Building the Kantorovich potential of four electrons on 10 sites of a body-centred cubic lattice

A finite lattice model has four electrons, at most one per site. With coordinates in units of 1/√3, the sites are A (1,4,0), B (0,3,1), C (3,0,2), D (1,2,2), E (1,4,2), F (0,1,3), G (2,1,3), H (0,3,3), J (1,0,4), K (1,2,4). The Coulomb pair energy 100/r is rounded to w = 100, 87, 61, 52, 50, 40, 39, 35, 31 at squared distances r² = 1, 4/3, 8/3, 11/3, 4, 19/3, 20/3, 8, 32/3. The mean occupations are ρ = A 0.6, B 0.45, C 0.25, D 0.4, E 0.6, F 0.3, G 0.3, H 0.45, J 0.25, K 0.4. A plan is a mixture of configurations (lists of occupied sites) with these means, and V is the least mean repulsion of any plan. No quantum state with these occupations has less.

The pair energies are
    B  C   D   E   F   G   H   J   K
A 100 35  61  87  40  40  52  31  39
B     40 100 100  61  50  87  40  52
C         61  39  52 100  40  61  50
D             87 100 100 100  61  87
E                 52  52 100  39  61
F                     87  87 100 100
G                         61 100 100
H                             52 100
J                                 87

Given any potential u on the sites, call a configuration's repulsion minus its sum of u its net energy. If c is the lowest of the 210 net energies, averaging gives V ≥ c + Σ u_i ρ_i. Start from the Hartree potential Σ_{j≠i} w_ij ρ_j, rounded: u = A 201, B 273, C 186, D 304, E 252, F 266, G 261, H 278, J 218, K 257. The lowest is BEFG, with c = 402 − 273 − 252 − 266 − 261 = −650, so V ≥ −650 + 1003.25 = 353.25.

If every lowest configuration has at most k electrons in a set S, but ρ(S) > k, raising u on S by δ gains δ(ρ(S) − k), until a fuller configuration ties. Each step scans many sets for an S with a large gain. It lists the configurations that are lowest, then one that ties with them soonest and its present net energy. A site written twice counts double, and is raised by 2δ.
1. S = AEK has ρ = 1.6 but gets 1 from BEFG. BEGK has 2 there, at 415 − 273 − 252 − 261 − 257 = −628, so δ = 22. Now u = (223, 273, 186, 304, 274, 266, 261, 278, 218, 279), c = −672, V ≥ 366.45.
2. S = AEH has ρ = 1.65 but gets 1 from BEFG, BEGK. ADHJ has 2 there, at 357 − 223 − 304 − 278 − 218 = −666, so δ = 6. Now u = (229, 273, 186, 304, 280, 266, 261, 284, 218, 279), c = −678, V ≥ 370.35.
3. S = ABEH has ρ = 2.1 but gets 2 from ADHJ, AEFG, BEFG, BEGK. AEGH has 3 there, at 392 − 229 − 280 − 261 − 284 = −662, so δ = 16. Now u = (245, 289, 186, 304, 296, 266, 261, 300, 218, 279), c = −710, V ≥ 371.95.
4. S = ABCFHK has ρ = 2.45 but gets 2 from ADHJ, AEFG, AEGH, BEFG, BEGK. BCEK has 3 there, at 342 − 289 − 186 − 296 − 279 = −708, so δ = 2. Now u = (247, 291, 188, 304, 296, 268, 261, 302, 218, 281), c = −714, V ≥ 372.85.
5. S = ABCDEFH has ρ = 3.05 but gets at most 3 from ADHJ, AEFG, AEGH, BCEK, BEFG, BEGK. ACFH has 4 there, at 306 − 247 − 188 − 268 − 302 = −699, so δ = 15. Now u = (262, 306, 203, 319, 311, 283, 261, 317, 218, 281), c = −759, V ≥ 373.6.
6. S = DGK has ρ = 1.1 but gets at most 1 from ACFH, ADHJ, AEFG, AEGH, BCEF, BCEK, BEFG. ADEK has 2 there, at 422 − 262 − 319 − 311 − 281 = −751, so δ = 8. Now u = (262, 306, 203, 327, 311, 283, 269, 317, 218, 289), c = −767, V ≥ 374.4.
7. S = ABCDFGHK has ρ = 3.15 but gets 3 from ADEK, ADHJ, AEFG, AEGH, BCEK, BEFG. ABGH has 4 there, at 390 − 262 − 306 − 269 − 317 = −764, so δ = 3. Now u = (265, 309, 206, 330, 311, 286, 272, 320, 218, 292), c = −776, V ≥ 374.85.
8. S = ABCDEFH has ρ = 3.05 but gets 3 from ABGH, ADEK, ADHJ, AEFG, AEGH, AFGH, BCEK, BEFG. ACDH has 4 there, at 349 − 265 − 206 − 330 − 320 = −772, so δ = 4. Now u = (269, 313, 210, 334, 315, 290, 272, 324, 218, 292), c = −788, V ≥ 375.05.
9. S = ABEFHJK has ρ = 3.05 but gets at most 3 from ABGH, ACDH, ADEK, ADHJ, AEFG, AEGH, AFGH, BCEK, BEFG. AEFK has 4 there, at 379 − 269 − 315 − 290 − 292 = −787, so δ = 1. Now u = (270, 314, 210, 334, 316, 291, 272, 325, 219, 293), c = −791, V ≥ 375.1.
10. S = ABCDEFH has ρ = 3.05 but gets 3 from ABGH, ADEK, ADHJ, AEFG, AEFK, AEGH, AFGH, BCEK, BEFG. ACDH has 4 there, at 349 − 270 − 210 − 334 − 325 = −790, so δ = 1. Now u = (271, 315, 211, 335, 317, 292, 272, 326, 219, 293), c = −794, V ≥ 375.15.
11. S = BDEFHHK has ρ = 3.05 but gets at most 3 from ABGH, ACDH, ACFH, ADEK, ADHJ, AEFG, AEFK, AEGH, AFGH, BCEK, BEFG. BEFK has 4 there, at 426 − 315 − 317 − 292 − 293 = −791, so δ = 3. Now u = (271, 318, 211, 338, 320, 295, 272, 332, 219, 296), c = −803, V ≥ 375.3.

The lowest configurations can now be mixed into ρ, and such a plan attains the bound:
probability | configuration | repulsion | sum of u
0.25 | ADHJ | 61 + 52 + 31 + 100 + 61 + 52 = 357 | 1160
0.2 | BCEK | 40 + 100 + 52 + 39 + 50 + 61 = 342 | 1145
0.15 | BEFG | 100 + 61 + 50 + 52 + 52 + 87 = 402 | 1205
0.1 | ADEK | 61 + 87 + 39 + 87 + 87 + 61 = 422 | 1225
0.05 | ABGH | 100 + 40 + 52 + 50 + 87 + 61 = 390 | 1193
0.05 | ACDH | 35 + 61 + 52 + 61 + 40 + 100 = 349 | 1152
0.05 | AEFK | 87 + 40 + 39 + 52 + 61 + 100 = 379 | 1182
0.05 | AEGH | 87 + 40 + 52 + 52 + 100 + 61 = 392 | 1195
0.05 | AFGH | 40 + 40 + 52 + 87 + 87 + 61 = 367 | 1170
0.05 | BEFK | 100 + 61 + 52 + 52 + 61 + 100 = 426 | 1229
Hence V = 0.25·357 + 0.2·342 + 0.15·402 + 0.1·422 + 0.05·390 + 0.05·349 + 0.05·379 + 0.05·392 + 0.05·367 + 0.05·426 = 375.3, which is 126.46 below the mean field, Σ_{i<j} w_ij ρ_i ρ_j ≈ 501.76. Relative to that 126.46, the gap was 17% initially, 2.6% after step 3, 0.71% after step 6, 0.16% after step 9 and 0.12% after step 10.

Other starting points would have given:
trial potential | u, rounded | lowest | V ≥ | gap
zero | 0, 0, 0, 0, 0, 0, 0, 0, 0, 0 | ACHJ | 271 | 82%
the Fermi–Amaldi potential, 3/4 of Σ_{j≠i} w_ij ρ_j | 151, 205, 139, 228, 189, 199, 196, 208, 163, 193 | BCHJ | 357.25 | 14%
the potential of ρ less the one unit of charge nearest the site (its own first) | 161, 218, 128, 244, 212, 196, 191, 223, 145, 197 | ADHJ | 367 | 6.6%